Band minimum with Rashba spin–orbit coupling, in a square lattice with plane group p4mm

A spin-½ particle in the infinite plane has H = p² + p₁σy − p₂σx + V, where p₁ and p₂ are the components of −i∇ along ∇x and across it (on the side of ∇y), and

V = −3 C₁ + 2.5 C₂
C₁ = cos 2x cos y + cos x cos 2y
C₂ = cos 2x cos 2y

Lengths are in units of a/2π and energies of (2πħ/a)²/2m, for a square of side a. Reciprocal vectors G = (h, j) have integer entries, and |G|² = h² + j². Bound its least energy E₁ over all Bloch vectors.

Bounds are rounded outwards (lower ones down, upper ones up), and squared distances are rounded up. Percentages come from the printed numbers.

Term by term V ≥ −(3×2 + 2.5×1) = −8.5, and subdividing the cell proves V ≥ v = −5.71. First bound E₀, the least energy of p² + V, whose eigenfunction is positive and so fully symmetric.

function | t = p² | mean square
f₁ = 1 | 0 | 1
f₂ = cos x + cos y | 1 | 1
f₃ = cos x cos y | 2 | 1/4
f₄ = cos 2x + cos 2y | 4 | 1
f₅ = cos 2x cos y + cos x cos 2y | 5 | 1/2
f₆ = cos 2x cos 2y | 8 | 1/4
f₇ = cos 3x + cos 3y | 9 | 1
f₈ = cos 3x cos y + cos x cos 3y | 10 | 1/2
f₉ = cos 4x + cos 4y | 16 | 1
f₁₀ = cos 4x cos y + cos x cos 4y | 17 | 1/2
f₁₁ = cos 3x cos 3y | 18 | 1/4
f₁₂ = cos 4x cos 2y + cos 2x cos 4y | 20 | 1/2
f₁₃ = cos 4x cos 3y + cos 3x cos 4y | 25 | 1/2

C₁f₁ = f₅
C₂f₁ = f₆
Vf₁ = −3 f₅ + 2.5 f₆
C₁f₅ = (1/2) f₁ + (1/2) f₃ + (1/4) f₄ + (1/2) f₈ + (1/4) f₉ + (1/2) f₁₁ + (1/4) f₁₂
C₂f₅ = (1/4) f₂ + (1/4) f₇ + (1/4) f₁₀ + (1/4) f₁₃
Vf₅ = −1.5 f₁ + 0.625 f₂ − 1.5 f₃ − 0.75 f₄ + 0.625 f₇ − 1.5 f₈ − 0.75 f₉ + 0.625 f₁₀ − 1.5 f₁₁ − 0.75 f₁₂ + 0.625 f₁₃

Orthogonal to f₁ and f₅, p² + V ≥ t + v ≥ 1 − 5.71 = −4.71. So E = −4.823 is a lower bound if the Schur complement of p² + V − E on f₁ and f₅ is nonnegative. Each other function lowers that by at most the product of its couplings over t + v − E, which leaves [[a, b], [b, c]], with
a = 4.823 − 1.5625/7.113 ≥ 4.6033
c = 4.9115 − 0.390625/0.113 − 0.5625/1.113 − 0.5625/3.113 − 0.390625/8.113 − 1.125/9.113 − 0.5625/15.113 − 0.1953125/16.113 − 0.5625/17.113 − 0.28125/19.113 − 0.1953125/24.113 ≥ 0.4919
b = −1.5
As a > 0 and ac ≥ b², E₀ ≥ −4.823. From above, f₁ + u f₅ has energy (−3 u + 2.5 u²)/(1 + 0.5 u²), and u = 0.52 gives E₀ ≤ −0.778. More functions give −1.1691 ≤ E₀ ≤ −1.1690.

Without V the least energy is min [p² − |p|] = −0.25, so E₁ ≥ −5.960. Multiplying the minimizing spinor plane wave by that eigenfunction gives E₁ ≤ E₀ − 0.25 ≤ −1.419. Completing squares, H = (p₁ + 0.5σy)² + (p₂ − 0.5σx)² − 0.5 + V. A gauge field, even a matrix one, can't bring the kinetic energy below that of the spinor's modulus, so this diamagnetic inequality gives E₁ ≥ E₀ − 0.5 ≥ −1.670. Or give a share s of p² to the spin terms and the rest to V, and add the two parts' least energies. These rows include the best of s = 0.1, 0.2, …, 0.9:

s | spin part ≥ | lattice part ≥ | E₁ ≥
0.2 | −1.250 | −1.439 | −2.689
0.4 | −0.625 | −1.818 | −2.443
0.6 | −0.417 | −2.367 | −2.784

V's symmetries, with the spin turned to match, and time reversal leave 1/8 of the zone, a triangle with corners Γ = (0, 0), X = (1/2, 0) and M = (1/2, 1/2). Keep 354 spinor waves, and use H ≥ p² − |p| − 5.71 on the rest, with |p| ≥ |G| − max |k|, in a Schur complement at energy 0.5, to get a lower matrix. Cut the domain into cells, and let μ be the lower matrix's least eigenvalue at k, which is at most the lowest band there. For any point c, μ − |k − c|² is concave in k, so its least value at the corners bounds the whole cell. With rounded entries, eight triangles give E₁ ≥ −1.573:

corners | μ there | c | squared distance to c | least difference
Γ, (1/4, 0), (1/4, 1/4) | −1.476, −1.519, −1.548 | (0.21, 0.18) | 0.077, 0.034, 0.007 | −1.555
(1/4, 0), (3/8, 1/8), (1/4, 1/4) | −1.519, −1.546, −1.548 | (0.3, 0.18) | 0.035, 0.009, 0.008 | −1.556
(1/4, 0), X, (3/8, 1/8) | −1.519, −1.535, −1.546 | (0.41, 0.08) | 0.032, 0.015, 0.004 | −1.551
(1/4, 1/4), (3/8, 1/8), (1/2, 1/4) | −1.548, −1.546, −1.561 | (0.4, 0.25) | 0.023, 0.017, 0.010 | −1.571
(1/4, 1/4), (1/2, 1/4), (3/8, 3/8) | −1.548, −1.561, −1.564 | (0.4, 0.29) | 0.025, 0.012, 0.008 | −1.573
(3/8, 1/8), X, (1/2, 1/4) | −1.546, −1.535, −1.561 | (0.5, 0.18) | 0.019, 0.033, 0.005 | −1.568
(3/8, 3/8), (1/2, 1/4), (1/2, 3/8) | −1.564, −1.561, −1.565 | (0.44, 0.33) | 0.007, 0.010, 0.006 | −1.571
(3/8, 3/8), (1/2, 3/8), M | −1.564, −1.565, −1.560 | (0.44, 0.42) | 0.007, 0.006, 0.010 | −1.571

Ritz's value at (1/2, 23/64), found by the bisection below, gives E₁ ≤ −1.564584. The slack is the distance to the best upper bound, as a share of E₀ − E₁ ≈ 0.396. Now bisect the worst cell repeatedly, each half keeping its parent's bound if that is better. Here the corner values and distances aren't rounded.

method | E₁ ≥ | slack | time
diamagnetic | −1.670 | 27% | –
sharing, s = 0.4 | −2.443 | 222% | –
one triangle | −1.647 | 21% | 0.3 s
eight triangles | −1.5721 | 1.9% | 2.1 s
30 triangles | −1.56522 | 0.16% | 6.5 s
120 triangles | −1.564620 | 0.0091% | 32 s

So −1.564620 ≤ E₁ ≤ −1.564584. At Γ the band is at least −1.476, so the minimum isn't there. The spin terms gain between 1.58 and 1.59 times what they do without V. At other couplings:

spin–orbit terms times | E₀ − E₁ | without V | a near-best k
0.5 | [0.096, 0.097] | 0.063 | (0.20, 0.20)
1 | [0.395, 0.396] | 0.250 | (0.50, 0.36)
1.5 | [0.866, 0.867] | 0.563 | (0.02, 0)